Casimir bounds for Mn₁₀ as a supertetrahedron

All 10 sites are Mn³⁺ (s = 2). H = Σ J Sᵢ·Sⱼ over 24 bonds (model values, cm⁻¹):
J = 20 on 1–5, 1–6, 1–7, 2–5, 2–8, 2–9, 3–6, 3–8, 3–10, 4–7, 4–9, 4–10
J = −4 on 5–6, 5–7, 5–8, 5–9, 6–7, 6–8, 6–10, 7–9, 7–10, 8–9, 8–10, 9–10
Bound E₀, the lowest of its 9,765,625 energies, by splitting H into solvable pieces.

Bounds are rounded outwards (lower ones down, upper ones up). Gaps, the slack and its shares come from the printed numbers.

If H is a sum of pieces, E₀ is at least the sum of their lowest eigenvalues. S(A) sums the spins on the sites A, so S(A)² = Σ s(s+1) + 2Σ Sᵢ·Sⱼ. Two such spins of sizes a and b, coupled to c (written a ⊗ b → c), have S(A)·S(B) = [c(c+1) − a(a+1) − b(b+1)]/2. Images are under the 24 symmetries generated by (2 3)(5 6)(9 10), (3 4)(6 7)(8 9) and (1 2)(6 8)(7 9).

Minimizing each bond, E₀ ≥ −12×20×2×(2 + 1) − 12×4×2×2 = −1632. That would need S₁·S(5,6,7) = −3×6 = −18, below its minimum −14.

A star is a site with some of its neighbours. A linear program shares the couplings among stars:
  20 S₁·S(5,6,7) ≥ −20×2×(6 + 1) = −280; likewise S₂·S(5,8,9), S₃·S(6,8,10) and S₄·S(7,9,10)
  −4 S₅·S₆ ≥ −4×2×2 = −16; likewise S₅·S₇, S₅·S₈, S₅·S₉, S₆·S₇, S₆·S₈, S₆·S₁₀, S₇·S₉, S₇·S₁₀, S₈·S₉, S₈·S₁₀ and S₉·S₁₀
So E₀ ≥ −4×280 − 12×16 = −1312. Triangles and tetrahedra such as S(1,5,6,7)² gain nothing. Bicliques such as S(5,10)·S(6,7,8,9) gain nothing.

Any state's mean energy bounds E₀ from above. A collinear state with 5…10 down satisfies every bond and gives −12×80 − 12×16 = −1152. In a coupled state Sᵢ acts as gᵢS(A) (projection theorem), with g = 1 at first. Joining A to B adds the energy K times the product S(A)·S(B), where K = Σ J gᵢgⱼ over the bonds between them:
  Align S(1,2) to 4: g = 1/2.
  Align S(6,8,10) to 6: g = 1/3, inner bonds −3×4×4 = −48.
  Align S(7,9) to 4: g = 1/2, inner bonds −4×4 = −16.
  S₃ with S(6,8,10), 2 ⊗ 6 → 4: product (20 − 6 − 42)/2 = −14, K = 3×20×(1/3) = 20, energy −280; g scales by (6 − 14)/20 = −2/5 and 7/5.
  S(3,6,8,10) with S(7,9), 4 ⊗ 4 → 8: product (72 − 20 − 20)/2 = 16, K = −4×4×(7/15)×(1/2) = −56/15, energy −896/15; g scales by 1/2 and 1/2.
  S(3,6…10) with S₄, 8 ⊗ 2 → 6: product (42 − 72 − 6)/2 = −18, K = 2×20×(1/4) + 20×(7/30) = 44/3, energy −264; g scales by (72 − 18)/42 = 9/7 and −2/7.
  S(3,4,6…10) with S₅, 6 ⊗ 2 → 8: product (72 − 42 − 6)/2 = 12, K = −2×4×(3/10) − 2×4×(9/28) = −174/35, energy −2088/35; g scales by (42 + 12)/72 = 3/4 and 1/4.
  S(1,2) with S(3…10), 4 ⊗ 8 → 4: product (20 − 20 − 72)/2 = −36, K = 2×20×(1/4)×(1/2) + 2×20×(9/40)×(1/2) + 2×20×(27/112)×(1/2) = 401/28, energy −3609/7.
So E₀ ≤ −48 − 16 − 280 − 896/15 − 264 − 2088/35 − 3609/7 < −1242.9, with S = 4.

method | certified E₀ | relative gap to −1278.5
24 bonds | ≥ −1632.0 | 28%
+ 358 stars | ≥ −1312.0 | 2.6%
+ 24 triangles and tetrahedra | ≥ −1312.0 | 2.6%
+ 66 bicliques | ≥ −1312.0 | 2.6%
+ mixtures of S(A)², S(B)², S(A)·S(B) (0.1 s) | ≥ −1312.0 | 2.6%
SDP, ⟨O†O⟩ ≥ 0 for O linear in the spins (5 moments, <0.1 s) | ≥ −1728.1 | 35%
SDP, O quadratic (69 moments, 0.1 s) | ≥ −1280.5 | 0.16%
collinear | ≤ −1152.0 | 9.9%
coupled | ≤ −1242.9 | 2.8%
matrix-product state (80 multiplets kept, S = 4, 3 s) | ≤ −1278.5 | 0

Uncertified ⟨Sᵢ·Sⱼ⟩, averaged over images, in the matrix-product state (coupled state in brackets): −4.56 (−4.41) on 1–5, 3.86 (3.82) on 5–6. The last split's slack, −1278.5 + 1312 = 33.5, divides among its pieces by how far their means in that state (from unrounded correlations) exceed their minima:
piece | mean | minimum | share with images
20 S₁·S(5,6,7) | −273.38 | −280 | 79%
−4 S₅·S₆ | −15.42 | −16 | 21%